Low levels of a linear potential with a Yukawa centre in four dimensions, bounded by tangent power laws

In the continuum in four dimensions, H = −∇² + V(r) (ħ = 1, mass ½), with V(r) = r − 4e^(−0.5r)/r. A level (n,ℓ) has n radial nodes and angular momentum ℓ. Bound (0,0), (0,1), (0,2), (1,1), (2,0), (0,4), (2,1), (1,3) and (3,0), with errors relative to each level's kinetic energy.

Bounds are rounded outwards (lower ones down, upper ones up). Errors and gaps come from the printed numbers.

Here V′ = 1 + 2(2 + r)e^(−0.5r)/r² is positive, and V″ = −(8 + 4r + r²)e^(−0.5r)/r³. If V is a convex function of h(r), each tangent c + a h lies below V and bounds every level from below, by min–max. Concavity gives upper bounds. Any contact radius t is valid. The tables round the best t, and give the tangent's a and c, the level in the potential a h, and the bound that results. Errors are measured from the middle of the node count's intervals, in the last table.

For h = −1/r, rV″ + 2V′ = 2 − e^(−0.5r) is positive, so V is convex in h. Then a = t² + (4 + 2t)e^(−0.5t) and c = 2t + 2e^(−0.5t). The Coulomb levels give E ≥ c − 0.25a²/N², with N = n + ℓ + 1.5. This is best where t³V′ = t³ + 2t(2 + t)e^(−0.5t) equals 2N².
level | N | t | a | c | level of a h | lower | error
(0,0) | 1.5 | 0.98 | 4.612 | 3.185 | −2.363 | 0.82 | 8.4%
(0,1) | 2.5 | 1.89 | 6.596 | 4.557 | −1.740 | 2.81 | 14%
(0,2) | 3.5 | 2.6 | 9.267 | 5.745 | −1.753 | 3.99 | 14%
(1,1) | 3.5 | 2.6 | 9.267 | 5.745 | −1.753 | 3.99 | 34%
(2,0) | 3.5 | 2.6 | 9.267 | 5.745 | −1.753 | 3.99 | 47%
(0,4) | 5.5 | 3.8 | 16.175 | 7.899 | −2.162 | 5.73 | 11%
(2,1) | 4.5 | 3.2 | 12.34 | 6.804 | −1.880 | 4.92 | 48%
(1,3) | 5.5 | 3.8 | 16.175 | 7.899 | −2.162 | 5.73 | 30%
(3,0) | 4.5 | 3.2 | 12.34 | 6.804 | −1.880 | 4.92 | 58%

For h = r², rV″ − V′ = (−12/r² − 6/r − 1)e^(−0.5r) − 1 is negative, so V is concave in h. Then a = 0.5/t + (2 + t)e^(−0.5t)/t³ and c = 0.5t − (6 + t)e^(−0.5t)/t. The oscillator gives E ≤ c + M√a, with M = 4n + 2ℓ + 4. This is best where t³V′ = t³ + 2t(2 + t)e^(−0.5t) equals 0.5M².
level | M | t | a | c | level of a h | upper | error
(0,0) | 4 | 1.46 | 0.87824 | −1.732 | 3.749 | 2.02 | 39%
(0,1) | 6 | 2.3 | 0.3293 | 0.0074 | 3.4431 | 3.46 | 21%
(0,2) | 8 | 2.9 | 0.2195 | 0.730 | 3.748 | 4.48 | 12%
(1,1) | 10 | 3.5 | 0.16515 | 1.278 | 4.064 | 5.35 | 29%
(2,0) | 12 | 4 | 0.1377 | 1.662 | 4.453 | 6.12 | 41%
(0,4) | 12 | 4 | 0.1377 | 1.662 | 4.453 | 6.12 | 6.4%
(2,1) | 14 | 4.5 | 0.11863 | 2.004 | 4.822 | 6.83 | 29%
(1,3) | 14 | 4.5 | 0.11863 | 2.004 | 4.822 | 6.83 | 16%
(3,0) | 16 | 5 | 0.1046 | 2.319 | 5.175 | 7.50 | 37%

For h = r, V″ = −(8 + 4r + r²)e^(−0.5r)/r³ is negative, so V is concave in h. Then a = 1 + 2(2 + t)e^(−0.5t)/t² and c = (−8/t − 2)e^(−0.5t). By scaling, E ≤ c + ε a^(2/3), where ε is a node-count bound for −∇² + r.
level | ε | t | a | c | level of a h | upper | error
(0,0) | 2.8721 | 1.34 | 2.904 | −4.078 | 5.846 | 1.77 | 29%
(0,1) | 3.8176 | 2.2 | 1.578 | −1.876 | 5.174 | 3.30 | 12%
(0,2) | 4.6582 | 2.9 | 1.2733 | −1.116 | 5.472 | 4.36 | 5.9%
(1,1) | 5.263 | 3.3 | 1.18694 | −0.8497 | 5.9000 | 5.06 | 16%
(2,0) | 5.8672 | 3.8 | 1.120 | −0.614 | 6.328 | 5.72 | 25%
(0,4) | 6.1487 | 4 | 1.1015 | −0.5413 | 6.5580 | 6.017 | 1.8%
(2,1) | 6.5416 | 4.2 | 1.0861 | −0.478 | 6.912 | 6.44 | 14%
(1,3) | 6.6697 | 4.3 | 1.0794 | −0.450 | 7.018 | 6.57 | 5.0%
(3,0) | 7.0978 | 4.6 | 1.0625 | −0.375 | 7.391 | 7.02 | 20%

A validated node count gives the true levels. They are shown with the gap between the best bounds above, the uncertified kinetic energy and mean radius, and the local power 1 + rV″/V′ there:
level | E between | envelope gap | ⟨T⟩ | ⟨r⟩ | power
(0,0) | 1.032 and 1.033 | 38% | 2.53 | 1.22 | −0.57
(0,1) | 3.071 and 3.072 | 26% | 1.89 | 2.11 | 0.01
(0,2) | 4.248 and 4.249 | 19% | 1.90 | 2.81 | 0.35
(1,1) | 4.725 and 4.726 | 50% | 2.15 | 3.19 | 0.49
(2,0) | 5.122 and 5.123 | 72% | 2.41 | 3.54 | 0.59
(0,4) | 5.9772 and 5.9773 | 13% | 2.22 | 3.94 | 0.68
(2,1) | 6.104 and 6.105 | 61% | 2.48 | 4.10 | 0.71
(1,3) | 6.449 and 6.450 | 35% | 2.41 | 4.27 | 0.74
(3,0) | 6.487 and 6.488 | 77% | 2.72 | 4.43 | 0.76

Of the eight steps between these levels in order of energy, the envelopes prove (0,0) < (0,1), (0,1) < (0,2) and (2,0) < (0,4).